# Completing a square for each off-diagonal term: the π electrons of thionitrous acid

Thionitrous acid (HNOS, SMILES SN=O). Bond lengths in Å: N–O 1.20. We keep 4 electrons in 3 localized RHF/6-31G orbitals, and freeze the other 28. Filled in the mean field: 1 = π(N–O), 2 = p(S). Empty: 3 = π*(N–O).

H = Σ h_pq E_pq + ½ Σ (pq|rs) (E_pq E_rs − δ_qr E_ps), where E_pq = a†_p↑ a_q↑ + a†_p↓ a_q↓. It is defined by these rounded integrals, in units of 10 millihartree, with h_pq = h_qp and (pq|rs) = (qp|rs) = (rs|pq). Any others are zero.
h11 = −167, h22 = −138, h33 = −133, h12 = −6, h13 = −2, h23 = −7
(11|11) = 57, (11|22) = 25, (11|33) = 55, (22|22) = 45, (22|33) = 28, (33|33) = 58
(12|12) = 1, (13|13) = 18, (23|23) = 3
(11|12) = −1, (11|13) = −6, (11|23) = 8, (22|12) = 1, (22|13) = 4, (22|23) = −5, (33|12) = 1, (33|13) = 2, (33|23) = 8
(12|13) = 4

Proved bounds are rounded outwards, the gaps between them come from the printed numbers, and a number after “at most” is rounded up. Means, estimates and other approximate numbers below are rounded one at a time, so a list of them can miss its exact total in the last digit, and one that shows as zero may just be small. The bounds and gains that are used to compare choices come from unrounded coefficients, so a proof with rounded ones can differ from them. Choices that are combined are tuned again together, so their gains do not simply add.

The aim is to bound the lowest energy E with two up and two down electrons from below, by using the Cauchy–Schwarz inequality to trade every term that moves electrons for terms that only count them.

## A trial state

H is small enough to diagonalize numerically, so we use the ground state and its energy to choose a short trial state, allowing up to nine configurations and 30 determinants in all. For an upper bound, mix these configurations, where |↑2↓⟩ means a†_1↑ a†_2↑ a†_2↓ a†_3↓ acting on the vacuum, and so on:
φ1 = |220⟩
φ2 = |022⟩
φ3 = |↑2↓⟩ − |↓2↑⟩
φ4 = |202⟩
φ5 = |2↑↓⟩ − |2↓↑⟩
The determinant |220⟩ has the energy −2·167 − 2·138 + 57 + 45 + 4·25 − 2·1 = −410. By the Slater–Condon rules, the lower triangle of ⟨φi|H + 410|φj⟩ is
φ1: 0
φ2: 18, 77
φ3: 0, 16, 108
φ4: 3, 1, 0, 109
φ5: 0, −8, 10, 26, 68
Take ψ = 100 φ1 − 23 φ2 + 3 φ3 − 2 φ4 − 2 φ5. Then ⟨ψ|H + 410|ψ⟩ = −44351 and ⟨ψ|ψ⟩ = 10559, so E ≤ −410 − 44351/10559 ≤ −414.20.

## The terms to pay for

Write a1 = a_1↑ and b1 = a_1↓, x1 = a1†a1 and y1 = b1†b1 for their occupations, x1′ = 1 − x1, and so on. Let D be the part of H that is diagonal in these occupations. The ground state can be taken even or odd under reversing all spins. Then a term and its mirror image have the same mean, so we add their coefficients, and we average over each determinant and its mirror image. Measured from −410, D has the values
|220⟩ 0, |2↑↓⟩ 31, |↑2↓⟩ 36, |↑↓2⟩ 67, |022⟩ 77, |202⟩ 109

The amplitude of a single hop can depend on the other occupations. Wherever the hop can act, we can rewrite it by using x + x′ = 1 and the fixed numbers of electrons: the x′ add up to 1 and the y′ add up to 1. We choose the form whose pieces will be cheapest, which usually means factors that are rarely 1 in ψ:
a2†a1: −12 − 2 y1 + 2 y2 + 2 x3 + 2 y3 becomes −6 y1′ − 10 y2′ − 10 y3′
a3†a1: −4 − 12 y1 + 8 x2 + 8 y2 + 4 y3 becomes 16 y1′ − 4 y2′
a3†a2: −14 + 8 x1 + 16 y1 − 10 y2 + 16 y3 becomes 26 y2′

The rest of H is then Σ t (X + X†), with these terms.

| term | X | t | 2t ⟨X⟩ in ψ |
| --- | --- | --- | --- |
| 1 | a1†b2†b1a2 | 1 | 0.00 |
| 2 | a1†b3†b1a2 | 8 | 0.00 |
| 3 | a1†b3†b1a3 | 18 | 0.03 |
| 4 | a2†b2†b1a1 | 1 | 0.01 |
| 5 | a2†b3†b1a1 | 8 | −0.07 |
| 6 | a2†b3†b2a3 | 3 | 0.00 |
| 7 | a3†b3†b1a1 | 18 | −7.84 |
| 8 | a3†b3†b2a2 | 3 | −0.11 |
| 9 | y1′a2†a1 | −6 | 0.00 |
| 10 | y2′a2†a1 | −10 | 0.00 |
| 11 | y3′a2†a1 | −10 | −0.01 |
| 12 | y1′a3†a1 | 16 | −0.21 |
| 13 | y2′a3†a1 | −4 | 0.00 |
| 14 | y2′a3†a2 | 26 | 0.02 |

## Choosing how to factor each term

If X = ±A†B, and α and β are positive with αβ ≥ t², then
α A†A + β B†B + t (X + X†) = (αA ± tB)†(αA ± tB)/α + (β − t²/α) B†B ≥ 0.
So the term can be traded for −α A†A − β B†B, which is diagonal. In a state where these two have the means p and q, the best ratio is α/β = q/p, and the trade costs 2|t| √(pq). We want the factoring with the smallest pq, among those with at most two fermion operators in each factor. To estimate p and q, use ψ, adding 0.001 to the probability of every determinant, without normalizing again, so that none is free.

Term 3, a1†b3†b1a3:
(b3a1)†(b1a3): ⟨x1y3⟩ ≈ 0.0056 and ⟨x3y1⟩ ≈ 0.0056, which costs about 0.20
−(b1†a1)†(b3†a3): ⟨x1y1′⟩ ≈ 0.003 and ⟨x3y3′⟩ ≈ 0.003, which costs about 0.11
(a3†a1)†(b3†b1): ⟨x1x3′⟩ ≈ 0.9513 and ⟨y1y3′⟩ ≈ 0.9513, which costs about 34.25
(b1†b3)†(a1†a3): ⟨y1′y3⟩ ≈ 0.054 and ⟨x1′x3⟩ ≈ 0.054, which costs about 1.94
−(a3†b3)†(a1†b1): ⟨x3′y3⟩ ≈ 0.003 and ⟨x1′y1⟩ ≈ 0.003, which costs about 0.11
(a3†b1†)†(a1†b3†): ⟨x3′y1′⟩ ≈ 0.002 and ⟨x1′y3′⟩ ≈ 0.002, which costs about 0.07
Take (a3†b1†)†(a1†b3†).

Term 7, a3†b3†b1a1:
(b3a3)†(b1a1): ⟨x3y3⟩ ≈ 0.0545 and ⟨x1y1⟩ ≈ 0.9522, which costs about 8.20
−(b1†a3)†(b3†a1): ⟨x3y1′⟩ ≈ 0.0521 and ⟨x1y3′⟩ ≈ 0.9494, which costs about 8.01
(a1†a3)†(b3†b1): ⟨x1′x3⟩ ≈ 0.054 and ⟨y1y3′⟩ ≈ 0.951, which costs about 8.16
(b1†b3)†(a3†a1): ⟨y1′y3⟩ ≈ 0.054 and ⟨x1x3′⟩ ≈ 0.951, which costs about 8.16
−(a1†b3)†(a3†b1): ⟨x1′y3⟩ ≈ 0.0521 and ⟨x3′y1⟩ ≈ 0.9494, which costs about 8.01
(a1†b1†)†(a3†b3†): ⟨x1′y1′⟩ ≈ 0.051 and ⟨x3′y3′⟩ ≈ 0.948, which costs about 7.92
Take (a1†b1†)†(a3†b3†).

Term 11, y3′a2†a1:
(b3†a2)†(b3†a1): ⟨x2y3′⟩ ≈ 0.950 and ⟨x1y3′⟩ ≈ 0.949, which costs about 18.99
−(a1†b3†)†(a2†b3†): ⟨x1′y3′⟩ ≈ 0.002 and ⟨x2′y3′⟩ ≈ 0.001, which costs about 0.03
(y3′)†(a2†a1): ⟨y3′⟩ ≈ 0.9513 and ⟨x1x2′⟩ ≈ 0.0038, which costs about 1.20
(a1†a2)†(y3′): ⟨x1′x2⟩ ≈ 0.054 and ⟨y3′⟩ ≈ 0.951, which costs about 4.53
Take −(a1†b3†)†(a2†b3†).

Term 12, y1′a3†a1:
(b1†a3)†(b1†a1): ⟨x3y1′⟩ ≈ 0.0521 and ⟨x1y1′⟩ ≈ 0.0029, which costs about 0.39
−(a1†b1†)†(a3†b1†): ⟨x1′y1′⟩ ≈ 0.05110 and ⟨x3′y1′⟩ ≈ 0.00185, which costs about 0.31
(y1′)†(a3†a1): ⟨y1′⟩ ≈ 0.054 and ⟨x1x3′⟩ ≈ 0.951, which costs about 7.25
(a1†a3)†(y1′): ⟨x1′x3⟩ ≈ 0.054 and ⟨y1′⟩ ≈ 0.054, which costs about 1.73
Take −(a1†b1†)†(a3†b1†).

## Balancing the squares

Factor the other terms by the same rule. The bound will be the lowest value of what is left of D, so no determinant may be lowered too far. Each proof is tuned with a small margin for rounding and a slight preference for small α and β, which can lower its bound a little. With the ratios that suit ψ, |↑2↓⟩ would be left at about −31.3. Shifting the ratios numerically, to make the lowest value as high as possible, gives these.

| term | t | X | α A†A | β B†B | slack in ψ |
| --- | --- | --- | --- | --- | --- |
| 1 | 1 | (a2†b1†)†(a1†b2†) | x2′y1′ | x1′y2′ | 0.00 |
| 2 | 8 | (a2†b1†)†(a1†b3†) | 39.2 x2′y1′ | 1.64 x1′y3′ | 0.00 |
| 3 | 18 | (a3†b1†)†(a1†b3†) | 18 x3′y1′ | 18 x1′y3′ | 0.06 |
| 4 | 1 | (a1†b1†)†(a2†b2†) | 0.19 x1′y1′ | 5.4 x2′y2′ | 0.02 |
| 5 | 8 | (a1†b1†)†(a2†b3†) | 2.15 x1′y1′ | 29.9 x2′y3′ | 0.05 |
| 6 | 3 | (a3†b2†)†(a2†b3†) | 3 x3′y2′ | 3 x2′y3′ | 0.00 |
| 7 | 18 | (a1†b1†)†(a3†b3†) | 71.7 x1′y1′ | 4.52 x3′y3′ | 0.03 |
| 8 | 3 | (a2†b2†)†(a3†b3†) | 65 x2′y2′ | 0.14 x3′y3′ | 0.04 |
| 9 | −6 | −(a1†b1†)†(a2†b1†) | 0.53 x1′y1′ | 68 x2′y1′ | 0.03 |
| 10 | −10 | −(a1†b2†)†(a2†b2†) | 20.9 x1′y2′ | 4.79 x2′y2′ | 0.00 |
| 11 | −10 | −(a1†b3†)†(a2†b3†) | 6.25 x1′y3′ | 16 x2′y3′ | 0.00 |
| 12 | 16 | −(a1†b1†)†(a3†b1†) | 6.89 x1′y1′ | 37.2 x3′y1′ | 0.17 |
| 13 | −4 | −(a1†b2†)†(a3†b2†) | 12.2 x1′y2′ | 1.32 x3′y2′ | 0.00 |
| 14 | 26 | −(a2†b2†)†(a3†b2†) | 37.9 x2′y2′ | 17.84 x3′y2′ | 0.04 |

What is left of D is
|220⟩ −4.66, |2↑↓⟩ −4.53, |↑2↓⟩ −4.545, |↑↓2⟩ −4.15, |022⟩ −4.46, |202⟩ −4.09
Its lowest value gives E ≥ −410 − 4.66 = −414.66. That is at most 0.46 below the upper bound. The slacks in the table account for 0.44, and determinants that are left above the lowest for 0.01. Rounding accounts for the remaining 0.01.

## Looking for better squares

No ratios can do much better with these squares, because they can't rule out a mixture of determinants with about these probabilities, each including its mirror image, in which the terms lower the energy by as much as the squares allow:
|220⟩ 0.911, |2↑↓⟩ 0.0081, |↑2↓⟩ 0.021, |↑↓2⟩ 0.00087, |022⟩ 0.057, |202⟩ 0.0019
These are rounded, and any under 0.000001 are left out, so they may not add up to exactly 1.

A new square can help only if it rules that mixture out.
- Another factoring can help only if its pq is smaller for the mixture.
- Putting 1 = a†a + aa† between A† and B, for any spin orbital, gives factors with one more fermion operator, which lower fewer determinants.
- A square of two products lets its term lower the energy, whatever its sign in ψ. If the term doesn't really lower the energy, add a third product that cancels the other two on ψ. Its cross terms change other terms' coefficients.

For each term, we scan all the other factorings, and all the ways to insert 1 just once in its present factoring, to find which cost least for the mixture. We also scan the terms' factors for a third product that cancels well. The candidates are the most promising few of each kind, judged by their costs and by the terms' signs in ψ.

With the best unrounded ratios, the squares so far give about −414.64. Here are the candidates that the scan picks, with costs from the unrounded probabilities, and each with the rise from that when all the ratios are balanced again (computed, not proved).
1. Factor some of term 1 as (a2†a1)†(b2†b1). Its cost for the mixture goes from 0.00 to 0.01. Rise: 0.00.
2. Square a3†b1† + a1†b3† − 0.26 a1†b1† for term 3. That term's full cost for the mixture is 0.38, and it contributes 0.03 in ψ. Rise: 0.26.
3. Factor some of term 6 as (b2†b3)†(a2†a3). Its cost for the mixture goes from 0.02 to 0.04. Rise: 0.00.
4. Square a1†b3† + a2†b3† − 0.04 a1†b1† for term 11. That term's full cost for the mixture is 0.13, and it contributes −0.01 in ψ. Rise: 0.00.
5. Square a2†b2† − a3†b2† − 0.17 a1†b1† for term 14. That term's full cost for the mixture is 0.14, and it contributes 0.02 in ψ. Rise: 0.00.
We add them in turn, largest rise first, and keep up to four that each gain more than 0.03 plus 6% of the gap to the upper bound, both alone and on top of those already kept. If together they close less than 15% of that gap, we keep none.
Take candidate 2, for a bound of about −414.38.

We scan again, and try five candidates, but none adds enough to keep. The best would raise the bound by about 0.04 (computed, not proved).

## The improved proof

With |A|² = A†A, subtract
18|a3†b1† + a1†b3† − 0.26 a1†b1†|², which takes 18 x3′y1′ + 18 x1′y3′ + 1.2168 x1′y1′ from D
That leaves t = 0 for term 3 and t = 6.64 for term 12.

| term | t | X | α A†A | β B†B | slack in ψ |
| --- | --- | --- | --- | --- | --- |
| 1 | 1 | (a2†b1†)†(a1†b2†) | x2′y1′ | x1′y2′ | 0.00 |
| 2 | 8 | (a2†b1†)†(a1†b3†) | 23 x2′y1′ | 2.79 x1′y3′ | 0.00 |
| 4 | 1 | (a1†b1†)†(a2†b2†) | 0.19 x1′y1′ | 5.5 x2′y2′ | 0.02 |
| 5 | 8 | (a1†b1†)†(a2†b3†) | 1.89 x1′y1′ | 34 x2′y3′ | 0.04 |
| 6 | 3 | (a3†b2†)†(a2†b3†) | 3 x3′y2′ | 3 x2′y3′ | 0.00 |
| 7 | 18 | (a1†b1†)†(a3†b3†) | 76 x1′y1′ | 4.27 x3′y3′ | 0.01 |
| 8 | 3 | (a2†b2†)†(a3†b3†) | 69 x2′y2′ | 0.14 x3′y3′ | 0.05 |
| 9 | −6 | −(a1†b1†)†(a2†b1†) | 0.45 x1′y1′ | 80 x2′y1′ | 0.02 |
| 10 | −10 | −(a1†b2†)†(a2†b2†) | 24.3 x1′y2′ | 4.12 x2′y2′ | 0.00 |
| 11 | −10 | −(a1†b3†)†(a2†b3†) | 10.9 x1′y3′ | 9.18 x2′y3′ | 0.00 |
| 12 | 6.64 | −(a1†b1†)†(a3†b1†) | 1.44 x1′y1′ | 30.8 x3′y1′ | 0.01 |
| 13 | −4 | −(a1†b2†)†(a3†b2†) | 12.5 x1′y2′ | 1.28 x3′y2′ | 0.00 |
| 14 | 26 | −(a2†b2†)†(a3†b2†) | 33.6 x2′y2′ | 20.12 x3′y2′ | 0.04 |

What is left of D is
|220⟩ −4.41, |2↑↓⟩ −4.29, |↑2↓⟩ −4.245, |↑↓2⟩ −3.9, |022⟩ −4.1868, |202⟩ −3.22
Its lowest value gives E ≥ −410 − 4.41 = −414.41. That is at most 0.21 below the upper bound. The slacks in the table account for 0.19, the squares of three products for 0.00, and determinants that are left above the lowest for 0.01. Rounding accounts for the remaining 0.01.

## Result

So −414.41 ≤ E ≤ −414.20 is proved for this Hamiltonian. The window is 0.21 wide (about 2.1 millihartree), against the 4.2 by which the upper bound lies below the lowest determinant. Diagonalizing in floating point gives E ≈ −414.22, which isn't part of the proof.

# The same method for the π electrons of thionitrous acid with its N–O bond stretched to 1.70 Å

Thionitrous acid (HNOS, SMILES SN=O), with its N–O bond stretched from 1.20 to 1.70 Å. Bond lengths in Å: S–N 1.68. We keep 4 electrons in 3 localized RHF/6-31G orbitals, and freeze the other 28. Filled in the mean field: 1 = p(O), 2 = π(S–N). Empty: 3 = π*(S–N). Only the repulsion integrals that round to at least 20 millihartree in size are kept, and the mean field of the others is included in h.

H = Σ h_pq E_pq + ½ Σ (pq|rs) (E_pq E_rs − δ_qr E_ps), where E_pq = a†_p↑ a_q↑ + a†_p↓ a_q↓. It is defined by these rounded integrals, in units of 10 millihartree, with h_pq = h_qp and (pq|rs) = (qp|rs) = (rs|pq). Any others are zero.
h11 = −158, h22 = −133, h33 = −119, h12 = −3, h13 = −6, h23 = 6
(11|11) = 71, (11|22) = 20, (11|33) = 32, (22|22) = 43, (22|33) = 35, (33|33) = 59
(13|13) = 5, (23|23) = 8
(11|13) = 12, (11|23) = −5, (22|13) = −4, (22|23) = 4, (33|12) = 3, (33|13) = −7, (33|23) = −11
(12|23) = −2, (13|23) = 2

The aim is to bound the lowest energy E with two up and two down electrons from below, by using the Cauchy–Schwarz inequality to trade every term that moves electrons for terms that only count them.

## A trial state

H is small enough to diagonalize numerically, so we use the ground state and its energy to choose a short trial state, allowing up to nine configurations and 30 determinants in all. For an upper bound, mix these configurations, where |↑↓2⟩ means a†_1↑ a†_2↓ a†_3↑ a†_3↓ acting on the vacuum, and so on:
φ1 = |220⟩
φ2 = |202⟩
φ3 = |022⟩
φ4 = |↑↓2⟩ − |↓↑2⟩
φ5 = |2↑↓⟩ − |2↓↑⟩
φ6 = |↑2↓⟩ − |↓2↑⟩
The determinant |220⟩ has the energy −2·158 − 2·133 + 71 + 43 + 4·20 = −388. By the Slater–Condon rules, the lower triangle of ⟨φi|H + 388|φj⟩ is
φ1: 0
φ2: 8, 82
φ3: 5, 0, 110
φ4: −4, 2, 2, 118
φ5: 0, −30, 0, 2, 66
φ6: 0, 4, −38, 12, 8, 54
Take ψ = 100 φ1 − 11 φ2 − 6 φ3 + 4 φ4 − 5 φ5 − 3 φ6. Then ⟨ψ|H + 388|ψ⟩ = −13698 and ⟨ψ|ψ⟩ = 10257, so E ≤ −388 − 13698/10257 ≤ −389.33.

## The terms to pay for

The ground state can be taken even or odd under reversing all spins. Then a term and its mirror image have the same mean, so we add their coefficients, and we average over each determinant and its mirror image. Measured from −388, D has the values
|220⟩ 0, |↑2↓⟩ 22, |2↑↓⟩ 25, |↑↓2⟩ 59, |202⟩ 82, |022⟩ 110

The amplitude of a single hop can depend on the other occupations. Wherever the hop can act, we can rewrite it by using x + x′ = 1 and the fixed numbers of electrons: the x′ add up to 1 and the y′ add up to 1. We choose the form whose pieces will be cheapest, which usually means factors that are rarely 1 in ψ:
a2†a1: −6 + 2 x3 + 6 y3 becomes 2 y1′ + 2 y2′ − 4 y3′
a3†a1: −12 + 24 y1 − 4 x2 − 8 y2 − 14 y3 becomes −38 y1′ − 6 y2′
a3†a2: 12 − 10 x1 − 10 y1 + 8 y2 − 22 y3 becomes −12 y1′ − 30 y2′

The rest of H is then Σ t (X + X†), with these terms.

| term | X | t | 2t ⟨X⟩ in ψ |
| --- | --- | --- | --- |
| 1 | a1†b3†b2a2 | −4 | 0.03 |
| 2 | a1†b3†b1a3 | 5 | 0.01 |
| 3 | a2†b3†b2a1 | −4 | 0.02 |
| 4 | a2†b3†b1a3 | 4 | 0.01 |
| 5 | a2†b3†b2a3 | 8 | 0.04 |
| 6 | a3†b3†b1a1 | 5 | −0.58 |
| 7 | a3†b3†b1a2 | 4 | −0.31 |
| 8 | a3†b3†b2a2 | 8 | −1.72 |
| 9 | y1′a2†a1 | 2 | −0.01 |
| 10 | y2′a2†a1 | 2 | −0.02 |
| 11 | y3′a2†a1 | −4 | 0.01 |
| 12 | y1′a3†a1 | −38 | −0.13 |
| 13 | y2′a3†a1 | −6 | −0.02 |
| 14 | y1′a3†a2 | −12 | −0.03 |
| 15 | y2′a3†a2 | −30 | −0.32 |

## Choosing how to factor each term

Term 5, a2†b3†b2a3:
(b3a2)†(b2a3): ⟨x2y3⟩ ≈ 0.0124 and ⟨x3y2⟩ ≈ 0.0124, which costs about 0.20
−(b2†a2)†(b3†a3): ⟨x2y2′⟩ ≈ 0.006 and ⟨x3y3′⟩ ≈ 0.005, which costs about 0.09
(a3†a2)†(b3†b2): ⟨x2x3′⟩ ≈ 0.981 and ⟨y2y3′⟩ ≈ 0.981, which costs about 15.70
(b2†b3)†(a2†a3): ⟨y2′y3⟩ ≈ 0.019 and ⟨x2′x3⟩ ≈ 0.019, which costs about 0.30
−(a3†b3)†(a2†b2): ⟨x3′y3⟩ ≈ 0.005 and ⟨x2′y2⟩ ≈ 0.006, which costs about 0.09
(a3†b2†)†(a2†b3†): ⟨x3′y2′⟩ ≈ 0.003 and ⟨x2′y3′⟩ ≈ 0.003, which costs about 0.05
Take (a3†b2†)†(a2†b3†).

Term 7, a3†b3†b1a2:
(b3a3)†(b1a2): ⟨x3y3⟩ ≈ 0.0224 and ⟨x2y1⟩ ≈ 0.9838, which costs about 1.19
−(b1†a3)†(b3†a2): ⟨x3y1′⟩ ≈ 0.0071 and ⟨x2y3′⟩ ≈ 0.9778, which costs about 0.67
(a2†a3)†(b3†b1): ⟨x2′x3⟩ ≈ 0.019 and ⟨y1y3′⟩ ≈ 0.981, which costs about 1.09
(b1†b3)†(a3†a2): ⟨y1′y3⟩ ≈ 0.009 and ⟨x2x3′⟩ ≈ 0.981, which costs about 0.75
−(a2†b3)†(a3†b1): ⟨x2′y3⟩ ≈ 0.0154 and ⟨x3′y1⟩ ≈ 0.9794, which costs about 0.98
(a2†b1†)†(a3†b3†): ⟨x2′y1′⟩ ≈ 0.0026 and ⟨x3′y3′⟩ ≈ 0.9759, which costs about 0.40
Take (a2†b1†)†(a3†b3†).

Term 8, a3†b3†b2a2:
(b3a3)†(b2a2): ⟨x3y3⟩ ≈ 0.0224 and ⟨x2y2⟩ ≈ 0.9842, which costs about 2.38
−(b2†a3)†(b3†a2): ⟨x3y2′⟩ ≈ 0.0154 and ⟨x2y3′⟩ ≈ 0.9778, which costs about 1.96
(a2†a3)†(b3†b2): ⟨x2′x3⟩ ≈ 0.0188 and ⟨y2y3′⟩ ≈ 0.9813, which costs about 2.17
(b2†b3)†(a3†a2): ⟨y2′y3⟩ ≈ 0.0188 and ⟨x2x3′⟩ ≈ 0.9813, which costs about 2.17
−(a2†b3)†(a3†b2): ⟨x2′y3⟩ ≈ 0.0154 and ⟨x3′y2⟩ ≈ 0.9778, which costs about 1.96
(a2†b2†)†(a3†b3†): ⟨x2′y2′⟩ ≈ 0.0128 and ⟨x3′y3′⟩ ≈ 0.9759, which costs about 1.79
Take (a2†b2†)†(a3†b3†).

Term 15, y2′a3†a2:
(b2†a3)†(b2†a2): ⟨x3y2′⟩ ≈ 0.0154 and ⟨x2y2′⟩ ≈ 0.0060, which costs about 0.58
−(a2†b2†)†(a3†b2†): ⟨x2′y2′⟩ ≈ 0.0128 and ⟨x3′y2′⟩ ≈ 0.0034, which costs about 0.40
(y2′)†(a3†a2): ⟨y2′⟩ ≈ 0.0188 and ⟨x2x3′⟩ ≈ 0.9813, which costs about 8.15
(a2†a3)†(y2′): ⟨x2′x3⟩ ≈ 0.0188 and ⟨y2′⟩ ≈ 0.0188, which costs about 1.13
Take −(a2†b2†)†(a3†b2†).

## Balancing the squares

Factor the other terms by the same rule. With the ratios that suit ψ, |↑2↓⟩ would be left at about −30.1. Shifting the ratios numerically, to make the lowest value as high as possible, gives these.

| term | t | X | α A†A | β B†B | slack in ψ |
| --- | --- | --- | --- | --- | --- |
| 1 | −4 | (a2†b2†)†(a1†b3†) | 4.35 x2′y2′ | 3.68 x1′y3′ | 0.08 |
| 2 | 5 | (a3†b1†)†(a1†b3†) | 5 x3′y1′ | 5 x1′y3′ | 0.02 |
| 3 | −4 | (a1†b2†)†(a2†b3†) | 10.8 x1′y2′ | 1.49 x2′y3′ | 0.04 |
| 4 | 4 | (a3†b1†)†(a2†b3†) | 4.09 x3′y1′ | 3.92 x2′y3′ | 0.02 |
| 5 | 8 | (a3†b2†)†(a2†b3†) | 8 x3′y2′ | 8 x2′y3′ | 0.08 |
| 6 | 5 | (a1†b1†)†(a3†b3†) | 44 x1′y1′ | 0.57 x3′y3′ | 0.13 |
| 7 | 4 | (a2†b1†)†(a3†b3†) | 55 x2′y1′ | 0.3 x3′y3′ | 0.07 |
| 8 | 8 | (a2†b2†)†(a3†b3†) | 45.3 x2′y2′ | 1.42 x3′y3′ | 0.20 |
| 9 | 2 | −(a1†b1†)†(a2†b1†) | 1.31 x1′y1′ | 3.07 x2′y1′ | 0.00 |
| 10 | 2 | −(a1†b2†)†(a2†b2†) | 4.86 x1′y2′ | 0.83 x2′y2′ | 0.00 |
| 11 | −4 | −(a1†b3†)†(a2†b3†) | 4.09 x1′y3′ | 3.92 x2′y3′ | 0.02 |
| 12 | −38 | −(a1†b1†)†(a3†b1†) | 65.6 x1′y1′ | 22.02 x3′y1′ | 0.12 |
| 13 | −6 | −(a1†b2†)†(a3†b2†) | 16.3 x1′y2′ | 2.21 x3′y2′ | 0.01 |
| 14 | −12 | −(a2†b1†)†(a3†b1†) | 31.8 x2′y1′ | 4.53 x3′y1′ | 0.03 |
| 15 | −30 | −(a2†b2†)†(a3†b2†) | 33.4 x2′y2′ | 26.95 x3′y2′ | 0.14 |

What is left of D is
|220⟩ −2.29, |↑2↓⟩ −2.205, |2↑↓⟩ −2.245, |↑↓2⟩ −1.915, |202⟩ −1.88, |022⟩ −0.91
Its lowest value gives E ≥ −388 − 2.29 = −390.29. That is at most 0.96 below the upper bound. The slacks in the table account for 0.96, and determinants that are left above the lowest for 0.01. Rounding accounts for the remaining −0.01.

## Looking for better squares

No ratios can do much better with these squares, because they can't rule out a mixture of determinants with about these probabilities, each including its mirror image, in which the terms lower the energy by as much as the squares allow:
|220⟩ 0.833, |↑2↓⟩ 0.060, |2↑↓⟩ 0.063, |↑↓2⟩ 0.0086, |202⟩ 0.025, |022⟩ 0.010
These are rounded, and any under 0.000001 are left out, so they may not add up to exactly 1.

With the best unrounded ratios, the squares so far give about −390.24. Here are the candidates that the scan picks, with costs from the unrounded probabilities, and each with the rise from that when all the ratios are balanced again (computed, not proved).
1. Factor some of term 1 as −(a2†b3)†(a1†b2). Its cost for the mixture goes from 0.22 to 0.28. Rise: 0.00.
2. Factor some of term 3 as −(a1†b3)†(a2†b2). Its cost for the mixture goes from 0.09 to 0.18. Rise: 0.00.
3. Square a3†b2† + a2†b3† + 2.5 a1†b2† for term 5. That term's full cost for the mixture is 0.50, and it contributes 0.04 in ψ. Rise: 0.00.
4. Square a1†b1† + a3†b1† + a1†b3† for term 12. That term's full cost for the mixture is 1.32, and it contributes −0.13 in ψ. Rise: 0.23.
5. Square a2†b2† + a3†b2† − 1.5 a1†b2† for term 15. That term's full cost for the mixture is 1.70, and it contributes −0.32 in ψ. Rise: 0.00.
Take candidate 4, for a bound of about −390.01.

We scan again, and try five candidates, but none raises the bound by as much as 0.01 (computed, not proved).

## The improved proof

With |A|² = A†A, subtract
5|a1†b1† + a3†b1† + a1†b3†|², which takes 5 x1′y1′ + 5 x3′y1′ + 5 x1′y3′ from D
That leaves t = 0 for term 2 and t = −28 for term 12.

| term | t | X | α A†A | β B†B | slack in ψ |
| --- | --- | --- | --- | --- | --- |
| 1 | −4 | (a2†b2†)†(a1†b3†) | 3.31 x2′y2′ | 4.84 x1′y3′ | 0.07 |
| 3 | −4 | (a1†b2†)†(a2†b3†) | 10.9 x1′y2′ | 1.47 x2′y3′ | 0.04 |
| 4 | 4 | (a3†b1†)†(a2†b3†) | 5.17 x3′y1′ | 3.1 x2′y3′ | 0.02 |
| 5 | 8 | (a3†b2†)†(a2†b3†) | 8 x3′y2′ | 8 x2′y3′ | 0.08 |
| 6 | 5 | (a1†b1†)†(a3†b3†) | 59 x1′y1′ | 0.43 x3′y3′ | 0.04 |
| 7 | 4 | (a2†b1†)†(a3†b3†) | 61 x2′y1′ | 0.27 x3′y3′ | 0.05 |
| 8 | 8 | (a2†b2†)†(a3†b3†) | 47.6 x2′y2′ | 1.35 x3′y3′ | 0.16 |
| 9 | 2 | −(a1†b1†)†(a2†b1†) | 1.56 x1′y1′ | 2.58 x2′y1′ | 0.00 |
| 10 | 2 | −(a1†b2†)†(a2†b2†) | 5.1 x1′y2′ | 0.79 x2′y2′ | 0.00 |
| 11 | −4 | −(a1†b3†)†(a2†b3†) | 5.17 x1′y3′ | 3.1 x2′y3′ | 0.02 |
| 12 | −28 | −(a1†b1†)†(a3†b1†) | 45.9 x1′y1′ | 17.09 x3′y1′ | 0.08 |
| 13 | −6 | −(a1†b2†)†(a3†b2†) | 16.4 x1′y2′ | 2.2 x3′y2′ | 0.01 |
| 14 | −12 | −(a2†b1†)†(a3†b1†) | 25.4 x2′y1′ | 5.67 x3′y1′ | 0.02 |
| 15 | −30 | −(a2†b2†)†(a3†b2†) | 32 x2′y2′ | 28.13 x3′y2′ | 0.12 |

What is left of D is
|220⟩ −2.05, |↑2↓⟩ −1.97, |2↑↓⟩ −2, |↑↓2⟩ −1.69, |202⟩ −1.7, |022⟩ −1.46
Its lowest value gives E ≥ −388 − 2.05 = −390.05. That is at most 0.72 below the upper bound. The slacks in the table account for 0.71, the squares of three products for 0.00, and determinants that are left above the lowest for 0.01.

## Result

So −390.05 ≤ E ≤ −389.33 is proved for this Hamiltonian. The window is 0.72 wide (about 7.2 millihartree), against the 1.33 by which the upper bound lies below the lowest determinant. Diagonalizing in floating point gives E ≈ −389.34, which isn't part of the proof.

# The same method for the π electrons of thionitrous acid with its N–O bond stretched to 3.15 Å

Thionitrous acid (HNOS, SMILES SN=O), with its N–O bond stretched from 1.20 to 3.15 Å. Bond lengths in Å: S–N 1.68. We keep 4 electrons in 3 localized RHF/6-31G orbitals, and freeze the other 28. Filled in the mean field: 1 = p(O), 2 = π(S–N). Empty: 3 = π*(S–N).

H = Σ h_pq E_pq + ½ Σ (pq|rs) (E_pq E_rs − δ_qr E_ps), where E_pq = a†_p↑ a_q↑ + a†_p↓ a_q↓. It is defined by these rounded integrals, in units of 10 millihartree, with h_pq = h_qp and (pq|rs) = (qp|rs) = (rs|pq). Any others are zero.
h11 = −161, h22 = −115, h33 = −86, h23 = −1
(11|11) = 80, (11|22) = 13, (11|33) = 16, (22|22) = 43, (22|33) = 35, (33|33) = 63
(23|23) = 8
(11|23) = −2, (22|23) = 4, (33|23) = −12

The aim is to bound the lowest energy E with two up and two down electrons from below, by using the Cauchy–Schwarz inequality to trade every term that moves electrons for terms that only count them.

## A trial state

H is small enough to diagonalize numerically, so we use the ground state and its energy to choose a short trial state, allowing up to nine configurations and 30 determinants in all. For an upper bound, mix these configurations, where |220⟩ means a†_1↑ a†_1↓ a†_2↑ a†_2↓ acting on the vacuum, and so on:
φ1 = |220⟩
φ2 = |202⟩
The determinant |220⟩ has the energy −2·161 − 2·115 + 80 + 43 + 4·13 = −377. By the Slater–Condon rules, the lower triangle of ⟨φi|H + 377|φj⟩ is
φ1: 0
φ2: 8, 90
Take ψ = 50 φ1 − 4 φ2. Then ⟨ψ|H + 377|ψ⟩ = −1760 and ⟨ψ|ψ⟩ = 2516, so E ≤ −377 − 1760/2516 ≤ −377.69.

## The terms to pay for

The ground state can be taken even or odd under reversing all spins. Then a term and its mirror image have the same mean, so we add their coefficients, and we average over each determinant and its mirror image. Measured from −377, D has the values
|220⟩ 0, |2↑↓⟩ 27, |↑2↓⟩ 47, |202⟩ 90, |↑↓2⟩ 99, |022⟩ 205

The amplitude of a single hop can depend on the other occupations. Wherever the hop can act, we can rewrite it by using x + x′ = 1 and the fixed numbers of electrons: the x′ add up to 1 and the y′ add up to 1. We choose the form whose pieces will be cheapest, which usually means factors that are rarely 1 in ψ:
a3†a2: −2 − 4 x1 − 4 y1 + 8 y2 − 24 y3 becomes −22 y1′ − 34 y2′ − 2 y3′

The rest of H is then Σ t (X + X†), with these terms.

| term | X | t | 2t ⟨X⟩ in ψ |
| --- | --- | --- | --- |
| 1 | a2†b3†b2a3 | 8 | 0.00 |
| 2 | a3†b3†b2a2 | 8 | −1.27 |
| 3 | y1′a3†a2 | −22 | 0.00 |
| 4 | y2′a3†a2 | −34 | 0.00 |
| 5 | y3′a3†a2 | −2 | 0.00 |

## Choosing how to factor each term

Term 1, a2†b3†b2a3:
(b3a2)†(b2a3): ⟨x2y3⟩ ≈ 0.004 and ⟨x3y2⟩ ≈ 0.004, which costs about 0.06
−(b2†a2)†(b3†a3): ⟨x2y2′⟩ ≈ 0.002 and ⟨x3y3′⟩ ≈ 0.002, which costs about 0.03
(a3†a2)†(b3†b2): ⟨x2x3′⟩ ≈ 0.997 and ⟨y2y3′⟩ ≈ 0.997, which costs about 15.95
(b2†b3)†(a2†a3): ⟨y2′y3⟩ ≈ 0.0094 and ⟨x2′x3⟩ ≈ 0.0094, which costs about 0.15
−(a3†b3)†(a2†b2): ⟨x3′y3⟩ ≈ 0.002 and ⟨x2′y2⟩ ≈ 0.002, which costs about 0.03
(a3†b2†)†(a2†b3†): ⟨x3′y2′⟩ ≈ 0.001 and ⟨x2′y3′⟩ ≈ 0.001, which costs about 0.02
Take (a3†b2†)†(a2†b3†).

Term 2, a3†b3†b2a2:
(b3a3)†(b2a2): ⟨x3y3⟩ ≈ 0.0104 and ⟨x2y2⟩ ≈ 0.9976, which costs about 1.63
−(b2†a3)†(b3†a2): ⟨x3y2′⟩ ≈ 0.0084 and ⟨x2y3′⟩ ≈ 0.9956, which costs about 1.46
(a2†a3)†(b3†b2): ⟨x2′x3⟩ ≈ 0.0094 and ⟨y2y3′⟩ ≈ 0.9966, which costs about 1.55
(b2†b3)†(a3†a2): ⟨y2′y3⟩ ≈ 0.0094 and ⟨x2x3′⟩ ≈ 0.9966, which costs about 1.55
−(a2†b3)†(a3†b2): ⟨x2′y3⟩ ≈ 0.0084 and ⟨x3′y2⟩ ≈ 0.9956, which costs about 1.46
(a2†b2†)†(a3†b3†): ⟨x2′y2′⟩ ≈ 0.0074 and ⟨x3′y3′⟩ ≈ 0.9946, which costs about 1.37
Take (a2†b2†)†(a3†b3†).

Term 3, y1′a3†a2:
(b1†a3)†(b1†a2): ⟨x3y1′⟩ ≈ 0.002 and ⟨x2y1′⟩ ≈ 0.002, which costs about 0.09
−(a2†b1†)†(a3†b1†): ⟨x2′y1′⟩ ≈ 0.001 and ⟨x3′y1′⟩ ≈ 0.001, which costs about 0.04
(y1′)†(a3†a2): ⟨y1′⟩ ≈ 0.003 and ⟨x2x3′⟩ ≈ 0.997, which costs about 2.41
(a2†a3)†(y1′): ⟨x2′x3⟩ ≈ 0.009 and ⟨y1′⟩ ≈ 0.003, which costs about 0.23
Take −(a2†b1†)†(a3†b1†).

Term 4, y2′a3†a2:
(b2†a3)†(b2†a2): ⟨x3y2′⟩ ≈ 0.0084 and ⟨x2y2′⟩ ≈ 0.0020, which costs about 0.28
−(a2†b2†)†(a3†b2†): ⟨x2′y2′⟩ ≈ 0.007 and ⟨x3′y2′⟩ ≈ 0.001, which costs about 0.18
(y2′)†(a3†a2): ⟨y2′⟩ ≈ 0.00936 and ⟨x2x3′⟩ ≈ 0.99664, which costs about 6.57
(a2†a3)†(y2′): ⟨x2′x3⟩ ≈ 0.0094 and ⟨y2′⟩ ≈ 0.0094, which costs about 0.64
Take −(a2†b2†)†(a3†b2†).

## Balancing the squares

Factor the other terms by the same rule. With the ratios that suit ψ, |2↑↓⟩ would be left at about −58.7. Shifting the ratios numerically, to make the lowest value as high as possible, gives these.

| term | t | X | α A†A | β B†B | slack in ψ |
| --- | --- | --- | --- | --- | --- |
| 1 | 8 | (a3†b2†)†(a2†b3†) | 8 x3′y2′ | 8 x2′y3′ | 0.00 |
| 2 | 8 | (a2†b2†)†(a3†b3†) | 52.2 x2′y2′ | 1.23 x3′y3′ | 0.28 |
| 3 | −22 | −(a2†b1†)†(a3†b1†) | 22 x2′y1′ | 22 x3′y1′ | 0.00 |
| 4 | −34 | −(a2†b2†)†(a3†b2†) | 39 x2′y2′ | 29.65 x3′y2′ | 0.25 |
| 5 | −2 | −(a2†b3†)†(a3†b3†) | 11 x2′y3′ | 0.37 x3′y3′ | 0.37 |

What is left of D is
|220⟩ −1.6, |2↑↓⟩ −1.325, |↑2↓⟩ 36, |202⟩ −1.2, |↑↓2⟩ 88, |022⟩ 205
Its lowest value gives E ≥ −377 − 1.6 = −378.6. That is at most 0.91 below the upper bound. The slacks in the table account for 0.90, and determinants that are left above the lowest for 0.00. Rounding accounts for the remaining 0.01.

## Looking for better squares

No ratios can do much better with these squares, because they can't rule out a mixture of determinants with about these probabilities, each including its mirror image, in which the terms lower the energy by as much as the squares allow:
|220⟩ 0.923, |2↑↓⟩ 0.056, |202⟩ 0.021
These are rounded, and any under 0.000001 are left out, so they may not add up to exactly 1.

With the best unrounded ratios, the squares so far give about −378.57. Here are the candidates that the scan picks, with costs from the unrounded probabilities, and each with the rise from that when all the ratios are balanced again (computed, not proved).
1. Factor some of term 1 as (b3a2)†(b2a3). Its cost for the mixture goes from 0.45 to 0.45. Rise: 0.00.
2. Factor some of term 2 as (b3a3)†(b2a2). Its cost for the mixture goes from 2.25 to 2.25. Rise: 0.00.
3. Square a2†b2† + a3†b2† + 0.08 a3†b3† for term 4. That term's full cost for the mixture is 1.66, and it contributes 0.00 in ψ. Rise: 0.81.
Take candidate 3, for a bound of about −377.76.

We scan again, and try two candidates, but none raises the bound by as much as 0.01 (computed, not proved).

## The improved proof

With |A|² = A†A, subtract
25|a2†b2† + a3†b2† + 0.08 a3†b3†|², which takes 25 x2′y2′ + 25 x3′y2′ + 0.16 x3′y3′ from D
That leaves t = 6 for term 2, t = −9 for term 4 and t = 0 for term 5.

| term | t | X | α A†A | β B†B | slack in ψ |
| --- | --- | --- | --- | --- | --- |
| 1 | 8 | (a3†b2†)†(a2†b3†) | 8 x3′y2′ | 8 x2′y3′ | 0.00 |
| 2 | 6 | (a2†b2†)†(a3†b3†) | 59 x2′y2′ | 0.62 x3′y3′ | 0.04 |
| 3 | −22 | −(a2†b1†)†(a3†b1†) | 22 x2′y1′ | 22 x3′y1′ | 0.00 |
| 4 | −9 | −(a2†b2†)†(a3†b2†) | 5.67 x2′y2′ | 14.3 x3′y2′ | 0.04 |

What is left of D is
|220⟩ −0.78, |2↑↓⟩ −0.65, |↑2↓⟩ 36, |202⟩ 0.33, |↑↓2⟩ 88, |022⟩ 205
Its lowest value gives E ≥ −377 − 0.78 = −377.78. That is at most 0.09 below the upper bound. The slacks in the table account for 0.08, the squares of three products for 0.00, and determinants that are left above the lowest for 0.01.

## Result

So −377.78 ≤ E ≤ −377.69 is proved for this Hamiltonian. The window is 0.09 wide (about 0.90 millihartree), against the 0.69 by which the upper bound lies below the lowest determinant. Diagonalizing in floating point gives E ≈ −377.72, which isn't part of the proof.